The best order of 6 unequal inverse-square repellers on a ring

6 classical particles move on a circle of radius 1: 1 of kind A (charge q = 2), 3 of kind B (charge q = 3), 1 of kind C (charge q = 4) and 1 of kind D (charge q = 6). A pair at chord distance r adds qq′/r². Find the order in the ground state, and enclose its energy E₀.

Bounds, including the cost of other orders, are rounded outwards (lower ones down, upper ones up) after allowing for numerical error, which can move even a round value, and the closest rival's energy is rounded down and its slack up. Percentages come from the printed bounds.

Clusters first. Each pair is best off diametrically opposite, which gives AB 3 × 1.5, AC 1 × 2, AD 1 × 3, BB 3 × 2.25, BC 3 × 3, BD 3 × 4.5, CD 1 × 6. So E₀ ≥ 44.75. The sum of a triple's three such pair energies has the minimum (certified as below) ABB 6.956 (×3), ABC 8.552 (×3), ABD 11.638 (×3), ACD 14.186 (×1), BBB 9.000 (×1), BBC 10.968 (×3), BBD 14.763 (×3), BCD 17.770 (×3). Each pair lies in 4 triples, and dividing the total by 4 gives E₀ ≥ 58.78. The 15 clusters of 4, divided by 6, give 72.72. The 6 clusters of 5, divided by 4, give 86.68.

In a fixed cyclic order a pair's angle θ stays between 0 and 2π, and with r = 2 sin(θ/2) its energy has a second derivative of at least (1/8)qq′. Under shifts δ with Σqδ = 0, the pairs' Taylor terms ½ × (1/8)qq′(δ − δ′)² add up to (21/16)Σqδ², as Σq = 21. So trial angles with net torques G (per radian) bound their whole order by E ≥ E_trial − Σ (4/21)G²/q. Take ACBBBD at 0, 55.3, 116.1, 172.1, 228.5, 297.5 degrees. For each later particle, a row gives the distance, the pair energy and the torque on that particle, each calculated from the angles.
A₁ | 0.928, 9.28677, 17.726 | 1.697, 2.08342, 1.299 | 1.995, 1.50715, 0.104 | 1.824, 1.80438, −0.813 | 1.038, 11.14721, −18.37
C₂ | 1.012, 11.71554, 19.969 | 1.703, 4.13543, 2.544 | 1.996, 3.01059, 0.179 | 1.713, 8.18338, −4.937
B₃ | 0.939, 10.20855, 19.199 | 1.662, 3.25834, 2.181 | 2, 4.50067, −0.055
B₄ | 0.945, 10.07594, 18.792 | 1.777, 5.6988, 2.941
B₅ | 1.133, 14.02673, 20.409
particle | G | slack
A₁ | 0.054 | 0.00028
C₂ | −0.029 | 4.0×10⁻⁵
B₃ | −0.057 | 0.00021
B₄ | 0.114 | 0.00083
B₅ | −0.07 | 0.00031
D₆ | −0.012 | 4.6×10⁻⁶
The rows' pair energies sum to 25.82893 + 27.04494 + 17.96756 + 15.77474 + 14.02673. The minimum for ACBBBD is therefore in [100.6412, 100.6429].

trial for ACBBBD | lower | upper | gap/E₀
equal spacing | 77 | 103 | 26%
equilibrium rounded to 5° | 94.1 | 101.0 | 6.9%
equilibrium rounded to 1° | 100.561 | 100.647 | 0.085%
equilibrium rounded to 0.1° | 100.6412 | 100.6429 | 0.0017%
Measured from the final upper bound, the cluster bounds leave 56%, 42%, 28% and 14%.

The closest rival, ABCBBD, taken at 0, 50.6, 111.4, 172.3, 228.8, 297.8, has the torques −0.0156, 0.0353, −0.0637, −0.0075, −0.0044, 0.0558, so it can't go below its energy less its slack, 100.6779 − 0.0004 = 100.6775. Certifying all 10 orders (up to rotation and reflection) at their equilibria, in interval arithmetic, took 0.02 s.
rank | order | spacings, each to the nearest degree | E, at least
1 | ACBBBD | 55, 61, 56, 56, 69, 63 | 100.64282
2 | ABCBBD | 51, 61, 61, 57, 69, 62 | 100.6778
3 | ABBCBD | 50, 56, 61, 61, 69, 62 | 100.7150
4 | ABDBBC | 50, 69, 69, 56, 61, 54 | 100.808
5 | ABBDBC | 50, 56, 69, 69, 61, 54 | 100.864
6 | ABBBCD | 50, 56, 56, 61, 75, 62 | 100.900
7 | ABCBDB | 50, 61, 61, 69, 69, 50 | 100.918
8 | ABBBDC | 50, 56, 56, 69, 75, 55 | 101.034
9 | ABBCDB | 50, 56, 61, 75, 69, 50 | 101.118
10 | ABBDCB | 50, 56, 69, 75, 61, 50 | 101.137
The first equilibrium's energy is at most 100.64283. So 100.64282 ≤ E₀ ≤ 100.64283, and the ground state is ACBBBD. Any inequivalent order costs at least 0.034 more, about 0.034% of E₀.